The 3pπ level of PN²¹⁺ at R = 1.5 bohr

An electron in ℝ³ has H = −½Δ − 15/r_A − 7/r_B in atomic units, with A and B fixed 1.5 apart. In ξ = (r_A+r_B)/1.5 and η = (r_B−r_A)/1.5, 3pπ has axial angular momentum m = 1, one node in ξ and no node in η. We enclose the 3pπ eigenvalue E.

Bounds are rounded outwards (lower ones down, upper ones up). Gaps and percentages come from the printed numbers, unless stated otherwise.

At R = 0 the level is the 3p state of charge 22, at −242/9. At large R, 3pπ becomes A's n = 3 parabolic state with n₁ = 1, n₂ = 0, at −25/2. The multipole series −25/2 − 7/R + 21/(10R²) + 7/(25R³) estimates −16.15, without proof.

With E = −(8/9)p², 2r_Ar_B(H−E) splits into
X = −∂(ξ²−1)∂ + 1/(ξ²−1) + p²(ξ²−1) − 33ξ on ξ > 1 and Y = −∂(1−η²)∂ + 1/(1−η²) + p²(1−η²) − 12η on |η| < 1.
Let α be X's second eigenvalue, and β Y's lowest. Both grow with p, and they cancel at the p of 3pπ. So any p and λ with α ≥ λ ≥ −β prove E ≥ −(8/9)p², and the reverse inequalities prove the reverse.

For a lower bound take p = 4.3 and λ = −5.8, and put ν = 33/2p = 165/43 and x = 8.6(ξ−1). Expand in Laguerre functions, f = √x e^(−x/2) Σ cₖLₖ⁽¹⁾(x), whose squared norms go as the binomials C(k+1,1). X is the diagonal 17.2(k+1) − ν(ν−1) − 33, plus D†D with D = x d/dx + x/2 − 122/43, minus 4.3/(x+17.2). D†D is a sum of squares that link neighbouring k. The last term is −1/4 plus more squares, since f²x/(x+17.2) is the minimum of (f−d)² + xd²/17.2 over a second series d with coefficients dₖ. Dropping the squares that reach k ≥ 3 can only lower X + 5.8. It leaves a diagonal tail ≥ 30.4 and this form, exact in the proof and rounded here:
−21.14c₀² − 7.874c₁² + 39.79c₂² + (2.337c₀ + 2c₁)² + 2(1.337c₁ + 3c₂)² + 0.25(c₀ − d₀)² + 0.5(c₁ − d₁)² + 0.75(c₂ − d₂)² + 0.02907(d₀ − d₁)² + 0.08721(d₁ − d₂)².
Gaussian elimination, here and below on the exact form, gives the pivots 0.279 (d₀), −15.6 (c₀), 0.613 (d₁), 1.18 (c₁), 0.820 (d₂), 3.82 (c₂). Each negative one counts an eigenvalue under λ, and with one negative pivot, α ≥ −5.8.

On series Σ (2l+1)uₗPₗ⁽¹⁾(η) of associated Legendre functions, Y − 5.8 has the form Σ C(l+1,2)[(2l+1)(l²+l−17.8)uₗ² + 12(l+2)(uₗ−uₗ₊₁)² + 18.49(l+2)(l+3)(uₗ−uₗ₊₂)²/(2l+3)]. Dropping the squares that reach l ≥ 7 leaves a tail ≥ 38.2 and this symmetric 6×6 band matrix:
l | diagonal | to l+1 | to l+2 | pivot
1 | 32.98 | −36 | −44.38 | 33.0
2 | 161.5 | −144 | −158.5 | 122
3 | 674.6 | −360 | −369.8 | 312
4 | 2142 | −720 | −706.0 | 745
5 | 4363 | −1260 | – | 1128
6 | 8573 | – | – | 1780
With no negative pivot, β ≥ 5.8 and E ≥ −(8/9)(4.3)² ≥ −16.44.

For an upper bound keep every square, but set the coefficients with k ≥ 3 or l ≥ 7 to zero, which can only raise α and β. At p = 4.27, λ = −6 and ν = 1650/427, X + 6 gives
−21.24c₀² − 8.315c₁² + 38.77c₂² + (2.364c₀ + 2c₁)² + 2(1.364c₁ + 3c₂)² + 3(0.3642c₂)² + 0.25(c₀ − d₀)² + 0.5(c₁ − d₁)² + 0.75(c₂ − d₂)² + 0.02927(d₀ − d₁)² + 0.08782(d₁ − d₂)² + 0.1756d₂²,
with pivots 0.279 (d₀), −15.6 (c₀), 0.614 (d₁), 0.918 (c₁), 0.995 (d₂), −15.1 (c₂), so α < −6. Y − 6 gives Σ C(l+1,2)[(2l+1)(l²+l−18)uₗ² + 12(l+2)(uₗ−uₗ₊₁)² + 18.2329(l+2)(l+3)(uₗ−uₗ₊₂)²/(2l+3)], which is about −6324 at (u₁, u₂, u₃, u₄, u₅, u₆) = (100, 57, 27, 10, 3, 1). So β < 6 and E < −16.20.

Keeping N Laguerre and L Legendre terms, and tuning p, gives these bounds on E. The spreads are the distances between the two bounds on α, and on β, at the true p.
N | L | α spread | β spread | lower | upper | gap/(−E) | time
0 | 0 | – | – | −32.1 | none | – | 8 ms
3 | 2 | 0.003 | 18 | −26.6 | −14.1 | 77% | 10 ms
3 | 4 | 0.003 | 5 | −19.2 | −16.0 | 20% | 10 ms
3 | 6 | 0.003 | 0.2 | −16.394 | −16.294 | 0.61% | 10 ms
3 | 8 | 0.003 | 0.002 | −16.3037 | −16.3009 | 0.017% | 10 ms
4 | 10 | 1×10⁻⁵ | 7×10⁻⁶ | −16.3014850 | −16.3014765 | 5.2×10⁻⁵% | 8 ms
5 | 12 | 1×10⁻⁷ | 1×10⁻⁸ | −16.301478059 | −16.301477997 | 3.8×10⁻⁷% | 8 ms
The first row, with no squares, solves 8p + 16.5/p − 272.25/p² = 43.25. With long cuts but one whole group of squares omitted, the bound is −22.8 without p²(1−η²) (40% too low), −18.2 without D†D (12% too low), −18.1 without 12(1−η) (11% too low) and −16.325 without the differences of the dₖ (0.14% too low). The estimate −16.15 was 0.93% too high.

Uncertified, the eigenfunctions of X and Y for 3pπ have ⟨ξ⟩ = 1.490, ⟨ξ²⟩ = 2.367, ⟨η⟩ = 0.764 and ⟨η²⟩ = 0.611. So ⟨1/r_A⟩ = (4/3)(1.490 + 0.764)/(2.367 − 0.611) = 1.71, ⟨1/r_B⟩ = (4/3)(1.490 − 0.764)/(2.367 − 0.611) = 0.551. Their unrounded values give ⟨−½Δ⟩ = 13.2 and, by the virial theorem, dE/dR = 2.0.

Changing the number of ξ nodes from 1, cuts that reach a gap of 0.01% before rounding give:
level | ξ, η nodes | p | N | L | E
2pπ | 0, 0 | 6.1 | 2 | 10 | [−32.752, −32.750]
3pπ | 1, 0 | 4.3 | 4 | 8 | [−16.303, −16.301]
4pπ | 2, 0 | 3.4 | 5 | 7 | [−10.025, −10.023]
5pπ | 3, 0 | 2.8 | 6 | 7 | [−6.8513, −6.8510]
6pπ | 4, 0 | 2.4 | 7 | 7 | [−4.9967, −4.9966]
Written as −484/(2(n−δ)²), their midpoints have the quantum defects δ ≈ −0.718, −0.853, −0.913, −0.943 and −0.959.